The transverse-field Ising model on an 11-site fragment of the triangular lattice, at Γ = 4

With Pauli matrices on 11 sites, H = C − Γ Σ Xᵢ and C = Σ J ZᵢZⱼ over 18 bonds:
J = 1 on the path 4–5–…–8, 1–4, 1–5, 2–3, 2–6, 2–7, 3–7, 3–8, 4–9, 5–9, 6–10, 7–10, 7–11, 8–11, 10–11
Bound the lowest energy E₀.

Bounds are rounded outwards (lower ones down, upper ones up), and the values g(b) are rounded down before they are summed. Errors come from the printed bounds.

C is least, −10, in 4 configurations, such as {2,4,5,7,8,10} down, which frustrates 2–7, 4–5, 7–8, 7–10. So −10 − 11×4 = −54 ≤ E₀ ≤ −44, the energy with every X = 1. Give each site half of its bonds' energy, of size at most ½Σ|J|. Xᵢ anticommutes with that, so E₀ ≥ −2×√(4² + 1²) − 6×√(4² + 1.5²) − 2×√(4² + 2²) − √(4² + 3²) ≥ −47.823.

No off-diagonal element is positive, so E₀ ≥ min Hψ/ψ over configurations, for any ψ > 0 (Barta). Take ψ = r^(C/2) with r = 0.8935. If flipping site i raises C by 2bᵢ, then Hψ/ψ = Σ g(bᵢ) with g(b) = −b/2 − 4×0.8935ᵇ, which is at least −5.036 at b = 6, −4.55 at 4, −4.354 at 3, −4.194 at 2, −4.074 at 1, −4 at 0, −3.977 at −1, −4.011 at −2, −4.108 at −3, −4.276 at −4, −4.862 at −6. The worst configuration at each value of C:
C | configurations | down spins of the worst | Hψ/ψ
−10 | 4 | {2,4,5,7,8,10} | g(4) + 2g(3) + 3g(2) + 4g(1) + g(0) ≥ −46.136
−8 | 38 | {2,5,7,8,10} | 2g(4) + 2g(3) + 3g(1) + 3g(0) + g(−1) ≥ −46.007
−6 | 150 | {1,2,4,5,7,8,10} | g(4) + 2g(3) + g(2) + 3g(1) + 2g(0) + g(−1) + g(−2) ≥ −45.662
−4 | 328 | {1,3,6,9} | g(4) + g(3) + 3g(2) + 2g(1) + 2g(−1) + g(−2) + g(−3) ≥ −45.707
−2 | 428 | {1,2,4,5,7,8,9,10} | g(4) + 2g(3) + 3g(1) + g(0) + 3g(−2) + g(−3) ≥ −45.621
0 | 358 | {2,8,10} | 3g(3) + 2g(1) + 2g(0) + 2g(−2) + g(−3) + g(−4) ≥ −45.616
2 | 262 | {1,6,9} | g(4) + 3g(2) + g(1) + 2g(−1) + 3g(−3) + g(−4) ≥ −45.76
4 | 224 | {1,4,6,9} | 2g(4) + 2g(0) + 3g(−1) + 3g(−3) + g(−4) ≥ −45.631
6 | 140 | {3,4} | 2g(3) + 2g(0) + 2g(−1) + g(−2) + 2g(−3) + 2g(−4) ≥ −45.441
8 | 50 | {4,5} | 3g(2) + g(1) + g(−2) + 5g(−3) + g(−6) ≥ −46.069
10 | 34 | {1,9} | 2g(2) + g(1) + g(0) + 5g(−3) + g(−4) + g(−6) ≥ −46.14
12 | 24 | {4} | g(3) + 2g(0) + g(−2) + 5g(−3) + g(−4) + g(−6) ≥ −46.043
14 | 4 | {1} | g(2) + g(−1) + 2g(−2) + 5g(−3) + g(−4) + g(−6) ≥ −45.871
16 | 2 | {1,4,5,9} | 4g(−2) + 6g(−3) + g(−6) ≥ −45.554
18 | 2 | {} | 2g(−2) + 6g(−3) + 2g(−4) + g(−6) ≥ −46.084
So Barta's bound is E₀ ≥ −46.14.

The eigenvector certifies −44.97908 ≤ E₀ ≤ −44.97907. It has mean X ≈ 0.98, and weight ≈ 0.0064 on the 4 minima of C. Optimized Barta and Rayleigh bounds, with sizes counted after symmetry, and errors from that upper end relative to the 0.97907 that it gains below −44:
  log ψ ∝ C (1 parameter): −46.134 (118%) and −44.9722 (0.70%)
  a weight per bond (11 parameters): −45.831 (87%) and −44.9736 (0.56%)
  + ZᵢZⱼ at distance 2 (22 parameters, 0.2 s): −45.054 (7.7%) and −44.97900 (<0.01%)
  + all ZᵢZⱼ (32 parameters, 0.2 s): −45.033 (5.5%) and −44.97904 (<0.01%)
  + any function of each bᵢ (44 parameters, 0.6 s): −44.9864 (0.75%) and −44.97907 (<0.01%)
Minimizing ⟨H⟩ subject only to ⟨O†O⟩ ≥ 0 needs no enumeration. It gives −44.994 (1.5%; 104 moments) with O spanned by 1 and single Paulis, −44.994 (1.5%; 225 moments) with bond ZZ too and −44.97913 (<0.01%; 1391 moments, 2 s) with all bond strings.

The two simple lower bounds at other fields, each retuned, with wC shared out among the sites and the rest bounded by C's minimum:
Γ | w | anticommutation ≥ | r | Barta ≥ | E₀ ≤
0.25 | 0.1 | −12.32 | 0.543 | −11.12 | −10.44
1 | 0.4 | −19.28 | 0.7242 | −16.51 | −14.27
3 | 1 | −37.91 | 0.8656 | −35.71 | −34.25
10 | 1 | −111.61 | 0.953 | −110.94 | −110.42